Shooting with a truncated series for a quadratic-plus-quartic potential in four dimensions

(a) A particle in four dimensions has H = −∇² + V with V = r⁴/10 + r²/4 (ħ²/2m = 1). E₀ is its lowest energy with angular momentum ℓ = 1. Enclose E₀ with a few terms of a Taylor series.
(b) As in (a), with V = r⁴/2 + r²/4.
(c) As in (a), with V = 2r⁴ + r²/4.

Bounds are rounded outwards (lower ones down, upper ones up). Gaps and percentages come from the rounded numbers as printed.

(a) Writing ψ = rYf(r), with Y a spherical harmonic, makes f a radial function in 6 dimensions, with ∇²f = f″ + 5f′/r and weight r⁵.

Solve (H − E)Pφ = 0 by a series P = Σcₙrⁿ with c₀ = 1, and cut it off, leaving (H − E)Pφ = Rφ. If P > 0 and R ≥ 0, Barta's inequality gives E₀ ≥ E. If R ≤ 0 up to a first zero of P, then Pφ cut off there is a trial state, and E₀ ≤ E.

With E = 13/3 and φ = e^(−r²/2), n(n + 4)cₙ = (2n − 7/3)cₙ₋₂ − (3/4)cₙ₋₄ + (1/10)cₙ₋₆. So c₂ = (5/3)/12 = 5/36 and c₄ = (85/108 − 3/4)/32 = 1/864. Stopping there,
  P = r⁴/864 + 5r²/36 + 1 > 0
  R = r⁸/8640 + 5r⁶/384 + 91r⁴/12960 ≥ 0
so E₀ ≥ 13/3 > 4.33.

With E = 51/10 and φ = e^(−r²/2), n(n + 4)cₙ = (2n − 31/10)cₙ₋₂ − (3/4)cₙ₋₄ + (1/10)cₙ₋₆. So c₂ = (9/10)/12 = 3/40 and c₄ = (147/400 − 3/4)/32 = −153/12800. Stopping there,
  P(5) = 1 + 15/8 − 3825/512 < 0
  −R = 153r⁸/128000 − 843r⁶/51200 + 8017r⁴/128000 = (153/128000)r⁴(r² − 7)² + 69r⁶/256000 + 13r⁴/3200 ≥ 0 up to r = 5
so E₀ ≤ 51/10 = 5.1.

So 4.33 ≤ E₀ ≤ 5.10, a gap of 16% of the height above the bottom of the well. Numerically (uncertified) E₀ ≈ 4.927. On the same scale the lower bound misses it by 12%, and the upper by 3.5%.

(b) With E = 7 and φ = e^(−r²), n(n + 4)cₙ = (4n − 3)cₙ₋₂ − (15/4)cₙ₋₄ + (1/2)cₙ₋₆. So c₂ = 5/12 and c₄ = (65/12 − 15/4)/32 = 5/96. Stopping there,
  P = 5r⁴/96 + 5r²/12 + 1 > 0
  R = 5r⁸/192 + 5r⁶/384 + r⁴/32 ≥ 0
so E₀ ≥ 7.

With E = 39/5 and φ = e^(−3r²/4), n(n + 4)cₙ = (3n − 24/5)cₙ₋₂ − 2cₙ₋₄ + (1/2)cₙ₋₆. So c₂ = (6/5)/12 = 1/10 and c₄ = (18/25 − 2)/32 = −1/25. Stopping there,
  P(3) = 1 + 9/10 − 81/25 < 0
  −R = r⁸/50 − 13r⁶/100 + 57r⁴/250 = (1/50)r⁴(r² − 13/4)² + 67r⁴/4000 ≥ 0 up to r = 3
so E₀ ≤ 39/5 = 7.8.

So 7.00 ≤ E₀ ≤ 7.80, a gap of 11% of the height above the bottom of the well. Numerically (uncertified) E₀ ≈ 7.559. On the same scale the lower bound misses it by 7.4%, and the upper by 3.2%.

(c) With E = 10 and φ = e^(−3r²/2), n(n + 4)cₙ = (6n − 4)cₙ₋₂ − (35/4)cₙ₋₄ + 2cₙ₋₆. So c₂ = 8/12 = 2/3 and c₄ = (40/3 − 35/4)/32 = 55/384. Stopping there,
  P = 55r⁴/384 + 2r²/3 + 1 > 0
  R = 55r⁸/192 + 41r⁶/512 + 3r⁴/4 ≥ 0
so E₀ ≥ 10.

With E = 11 and φ = e^(−5r²/4), n(n + 4)cₙ = (5n − 6)cₙ₋₂ − 6cₙ₋₄ + 2cₙ₋₆. So c₂ = 4/12 = 1/3, c₄ = (14/3 − 6)/32 = −1/24, c₆ = (−1 − 2 + 2)/60 = −1/60 and c₈ = (−17/30 + 1/4 + 2/3)/96 = 7/1920. Stopping there,
  P = 7r⁸/1920 − r⁶/60 − r⁴/24 + r²/3 + 1 = (r² − 6)²(7r⁴/1920 + r²/54 + 1/36) + 37r⁶/4320 + 31r⁴/1440 > 0
  R = 7r¹²/960 − 53r¹⁰/960 + 17r⁸/96 = (7/960)r⁸(r² − 53/14)² + 1951r⁸/26880 ≥ 0
so E₀ ≥ 11.

With E = 12 and φ = e^(−3r²/2), n(n + 4)cₙ = (6n − 6)cₙ₋₂ − (35/4)cₙ₋₄ + 2cₙ₋₆. So c₂ = 6/12 = 1/2, c₄ = (9 − 35/4)/32 = 1/128 and c₆ = (15/64 − 35/8 + 2)/60 = −137/3840. Stopping there,
  P(3) = 1 + 9/2 + 81/128 − 33291/1280 < 0
  −R = 137r¹⁰/1920 − 1007r⁸/3072 + 1451r⁶/2560 = (137/1920)r⁶(r² − 5/2)² + 89r⁸/3072 + 29r⁶/240 ≥ 0 up to r = 3
so E₀ ≤ 12.

So 11.00 ≤ E₀ ≤ 12.00, a gap of 8.7% of the height above the bottom of the well. Numerically (uncertified) E₀ ≈ 11.550. On the same scale the lower bounds 10.00 and 11.00 miss it by 13% and 4.8%, and the upper by 3.9%.